11 to 47 fermions held together by a power-law potential

N identical fermions move in the three-dimensional continuum at zero total momentum, with H = Σpᵢ²/2m + Σv(rᵢⱼ) over all pairs and v(r) = r^(5/2). Units are ħ = m = 1. They have four spin states. Bound the bottom E of the spectrum when these hold 4 + 4 + 2 + 1, 9 + 9 + 7 + 7 or 20 + 16 + 6 + 5 particles.

Bounds are rounded outwards (lower ones down, upper ones up), with each boson energy in the summary rounded up. Gaps come from the printed numbers.

Pairs. At zero total momentum H is the sum over pairs of ap² + v with a = 2/N (Hall–Post), so an even pair is above that operator's lowest even level, and an odd pair above its lowest odd one. Even pairs outnumber odd ones by at most Σ(column − row) over the Young diagram whose columns are the spin populations.
Stars. H is also half the sum, over each choice of a central particle, of the others moving independently around it in ap² + v with a = 1/(N − 1) (Lévy-Leblond). They must fill its levels by Pauli's rule. Let Fₙ be the sum of the lowest n states; labels such as 1p count the levels within a partial wave. A spin state with n particles then contributes [(N − n)Fₙ + nFₙ₋₁]/2.
Upper bounds come from determinants of oscillator orbitals, the lowest being exp(−r²/2s), filled in the order x, y, z, xx, xy, xz, yy, …. With Q quanta, their internal kinetic energy is (Q + (3/2)(N − 1))/2s, and their potential energy is a sum of Talmi integrals Iₖ, the means of v in the densities r²ᵏ exp(−r²/2s). As v is convex in r², any tangent α + λr² lies below it, and that solvable problem bounds E from the same side (envelope theory).

N = 4 + 4 + 2 + 1. At a = 2/11 the even and odd levels are at least 1.257 and 2.187. The diagram gives −2, so on average at least 28.5 of the 55 pairs are odd, and E ≥ 26.5 × 1.257 + 28.5 × 2.187 ≥ 95.6. At a = 1/10 the lowest states are at or above 0.902 (1s) and 1.569 (1p ×3), so E ≥ 7 F₄ + 4 F₃ + 4.5 F₂ + 6 F₁ = 7 × 5.609 + 4 × 4.040 + 4.5 × 2.471 + 6 × 0.902 ≥ 71.9. The determinant has Q = 7 and ⟨H⟩ = 11/s + (91/4)I₀ + 26I₁ + (25/4)I₂. At s = 0.188, I₀, I₁, … ≈ 0.5343, 0.9796, 1.469, so ⟨H⟩ ≈ 58.51 + 46.81 and E ≤ 105.4. The tangent at r = 0.925 has α ≈ −0.2057 and λ ≈ 1.202, so E ≥ 55α + 22√(22λ) ≥ 101.8.

N = 9 + 9 + 7 + 7. At a = 1/16 the even and odd levels are at least 0.694 and 1.208. The diagram gives −70, so at least 283 of the 496 pairs are odd, and E ≥ 213 × 0.694 + 283 × 1.208 ≥ 489.6. At a = 1/31 the lowest states are at or above 0.481 (1s), 0.836 (1p ×3) and 1.208 (1d ×5), so E ≥ 23 F₉ + 9 F₈ + 25 F₇ + 7 F₆ = 23 × 9.029 + 9 × 7.821 + 25 × 6.613 + 7 × 5.405 ≥ 481.2. The determinant has Q = 44 and ⟨H⟩ = 45.25/s + (8121/64)I₀ + (3233/16)I₁ + (1263/32)I₂ + (1397/16)I₃ + (2577/64)I₄. At s = 0.113, I₀, I₁, … ≈ 0.282796, 0.518460, 0.777690, 1.05544, 1.34861, so ⟨H⟩ ≈ 400.44 + 317.80 and E ≤ 718.3. The tangent at r = 0.827 has α ≈ −0.15549 and λ ≈ 1.1367, so E ≥ 496α + 90.5√(64λ) ≥ 694.7.

N = 20 + 16 + 6 + 5. At a = 2/47 the even and odd levels are at least 0.5612 and 0.9760. The diagram gives −292, so on average at least 686.5 of the 1081 pairs are odd, and E ≥ 394.5 × 0.5612 + 686.5 × 0.9760 ≥ 891. At a = 1/46 the lowest states are at or above 0.3864 (1s), 0.6721 (1p ×3), 0.9703 (1d ×5), 0.9908 (2s), 1.2780 (1f ×7) and 1.3036 (2p ×3), so E ≥ 13.5 F₂₀ + 10 F₁₉ + 15.5 F₁₆ + 8 F₁₅ + 20.5 F₆ + 24 F₅ + 2.5 F₄ = 13.5 × 21.1018 + 10 × 19.7982 + 15.5 × 15.9130 + 8 × 14.6350 + 20.5 × 4.3433 + 24 × 3.3730 + 2.5 × 2.4027 ≥ 1022. The determinant has Q = 90 and ⟨H⟩ ≈ 79.5/s + 13060 s^(5/4). At s = 0.0938, ⟨H⟩ ≈ 848 + 678 and E ≤ 1526. The tangent at r = 0.819 has α ≈ −0.1518 and λ ≈ 1.131, so E ≥ 1081α + 159√(94λ) ≥ 1475.

Summary. The first bound puts every pair in the even level. The gap is between the best lower bound and the upper one, relative to the trial state's kinetic energy.
N | no Pauli rule | parity | stars | envelope | upper bound | gap
4 + 4 + 2 + 1 | 69.1 | 95.6 | 71.9 | 101.8 | 105.4 | 6.2% (envelope)
9 + 9 + 7 + 7 | 344.2 | 489.6 | 481.2 | 694.7 | 718.3 | 5.9% (envelope)
20 + 16 + 6 + 5 | 606 | 891 | 1022 | 1475 | 1526 | 6.0% (envelope)
Subtracting the energy of a Gaussian state of as many bosons proves that antisymmetry costs at least 101.8 − 69.3 = 32.5 for N = 11, 694.7 − 345.0 = 349.7 for N = 32 and 1475 − 608 = 867 for N = 47.